Heat-bath dynamics of the paths of a 3-state Markov chain

A doubly infinite sequence of the letters a, b, c is a stationary Markov chain, whose transition matrix is [[2,3,1], [3,0,3], [3,2,1]]/6. At rate 1 each site is redrawn given all the others. Bound the generator's gap Δ in equilibrium.

All bounds are rounded outwards (lower ones down, upper ones up). The percentage width comes from the printed bounds, as does the percentage after “at least”, which is rounded down.

Minus the generator is H = Σhᵢ, with projectors hᵢ = 1 − (conditional average over site i). In each context, with a dot for that site, the odds of a:b:c are
4:9:3 in a·a
3:0:1 in a·b
2:9:1 in a·c
2:0:3 in b·a
3:0:2 in b·b
1:0:1 in b·c
2:2:1 in c·a
9:0:2 in c·b
3:6:1 in c·c
The moves connect all fillings of 2 or more sites, so only constants are invariant.

Path coupling gives Δ ≥ κ if a one-site difference between two copies always heals faster, by κ, than it spreads. The same update rule extends to forbidden configurations, so the copies may pass through those. The difference heals at rate 1, and spreads at the total variation by which it shifts a neighbour's law. When the site beyond is a, b, c, that is:
difference | left | right | worst total
a/b | 9/16, 1/5, 23/55 | 9/16, 3/20, 3/4 | 21/16
a/c | 3/16, 1/10, 1/5 | 13/80, 3/44, 3/20 | 29/80
b/c | 3/4, 1/10, 3/5 | 2/5, 12/55, 3/5 | 27/20
So κ = 1 − 27/20 = −7/20, which fails.

H² is H plus anticommutators, and only nearby ones can be negative. They obey {hᵢ,hⱼ} ≥ −c(hᵢ + hⱼ), with c the largest canonical correlation below 1 between the two sites, given the rest. The leading cases, one for each nonzero value:
context | joint weights | c²
a··a | [[8,18,6], [18,0,27], [6,6,3]] | 9600x² − 3670x + 27 = 0, x = 0.375
a··b | [[12,0,4], [27,0,18], [9,0,2]] | 31/880
a··c | [[4,18,2], [9,0,9], [3,6,1]] | 11520x² − 5632x + 27 = 0, x = 0.484
b··a | [[4,9,3], [0,0,0], [6,6,3]] | 1/32
b··b | [[6,0,2], [0,0,0], [9,0,2]] | 6²/(8·11·15·4) = 3/440
b··c | [[2,9,1], [0,0,0], [3,6,1]] | 17/600
c··a | [[4,9,3], [4,0,6], [2,2,1]] | 220000x² − 68025x + 576 = 0, x = 0.300
c··b | [[18,0,6], [18,0,12], [9,0,2]] | 81/2200
c··c | [[6,27,3], [6,0,6], [3,6,1]] | 33000x² − 12685x + 72 = 0, x = 0.379
So c ≤ 0.696: H² ≥ (1 − 2c)H has coefficient −0.392 and fails.

The transfer matrix on a, b, c is [[2,3,1], [3,0,3], [3,2,1]]/6. From (3x + 1)(6x + 1)(x − 1) = 0 its top eigenvalue is 1, with left vector (24, 17, 15) and right (1, 1, 1). So P(aa) = 1/7, P(ab) = 3/14, P(ac) = 1/14, P(ba) = 17/112, P(bc) = 17/112, P(ca) = 15/112, P(cb) = 5/56, P(cc) = 5/112.

Upper bounds. A test function Σₓe^(ikx)uₓ gives Δ ≤ f/S, its Dirichlet form over its variance, per site. Below, [w] is 1 where the string w occurs and 0 elsewhere. For u = [b] at k = π, f sums probability × rate × |change|² over one direction of each move that contributes: a(b→a)a 3/28 × 1/4 × 1; a(b→a)c 3/28 × 1/6 × 1; a(c→b)a 1/28 × 9/16 × 1; a(c→b)c 1/84 × 3/4 × 1; c(b→a)a 5/112 × 2/5 × 1; c(b→a)c 5/112 × 3/10 × 1; c(c→b)a 5/224 × 2/5 × 1; c(c→b)c 5/672 × 3/5 × 1. S is the Fourier sum of the covariances at all distances, and both come from unrounded values. The best few distinct bounds from each length of string, with k the best multiple of π/2 or π/3 for each u:
u | mean | covariance at distance 0, 1, … | k | S | f | Δ ≤
[a] | 3/7 | 12/49, −2/49, 1/147 | π | 12/35 | 0.2014 | 0.588
[b] | 17/56 | 663/3136, −289/3136, 323/9408 | π | 561/1120 | 53/448 | 0.237
[a] − [b] | 1/8 | 321/448, −107/448, 107/1344 | π | 321/224 | 0.471 | 0.329
[b] − [c] | 1/28 | 447/784, −155/784, 79/1176 | π | 327/280 | 0.371 | 0.318
[ab] | 3/14 | 33/196, −9/196, 3/392 | π | 39/140 | 0.134 | 0.482
[ba] | 17/112 | 0.129, −289/12544, 187/12544 | π | 1003/4480 | 247/1680 | 0.657
[abc] | 3/28 | 75/784, −9/784, −9/784 | π | 51/560 | 269/3080 | 538/561
[bab] | 17/224 | 0.0701, −289/50176, 663/50176 | π | 323/2560 | 0.10988 | 0.871
Optimizing u on 2, 3, 4, 5, 6 sites (5, 14, 38, 104, 284 parameters, 0.4 s) gives Δ ≤ 0.233, 0.2112, 0.2109, 0.2109, 0.2109 at k = π.

Lower bounds. Let εₘ be the least nonzero level of m consecutive terms with the worst fixed boundary. Terms more than 1 apart commute, so their products are ≥ 0, and ‖h‖ ≤ 1. Squaring the block and adding its translates, as Knabe did, then gives Δ ≥ (mεₘ − 1)/(m − 1). Gosset and Mozgunov's weights j(m + 1 − j) on the terms give (35/32)(ε₅ − 1/7) at m = 5. A semidefinite program also finds a γ for which H² − γH splits into positive m-term pieces and positive distant products, so Δ ≥ γ.
m | largest matrix | εₘ ≥ | that boundary | Knabe | Gosset–Mozgunov | unknowns in the program | γ | seconds
2 | 8 | 0.3042 | a…c | none | none | 17 | fails (≈ −0.20) | 0.03
3 | 22 | 0.2823 | a…c | none | none | 178 | 0.161 | 0.08
4 | 60 | 0.2641 | a…c | 0.0188 | 0.0763 | 1470 | 0.2086 | 1
5 | 164 | 0.2491 | a…c | 0.0613 | 0.116 | – | not run | 0.07

So 0.2086 ≤ Δ ≤ 0.2109, a width of 1.1% of the upper bound. The level ε₅ exceeds Δ by at least 18%.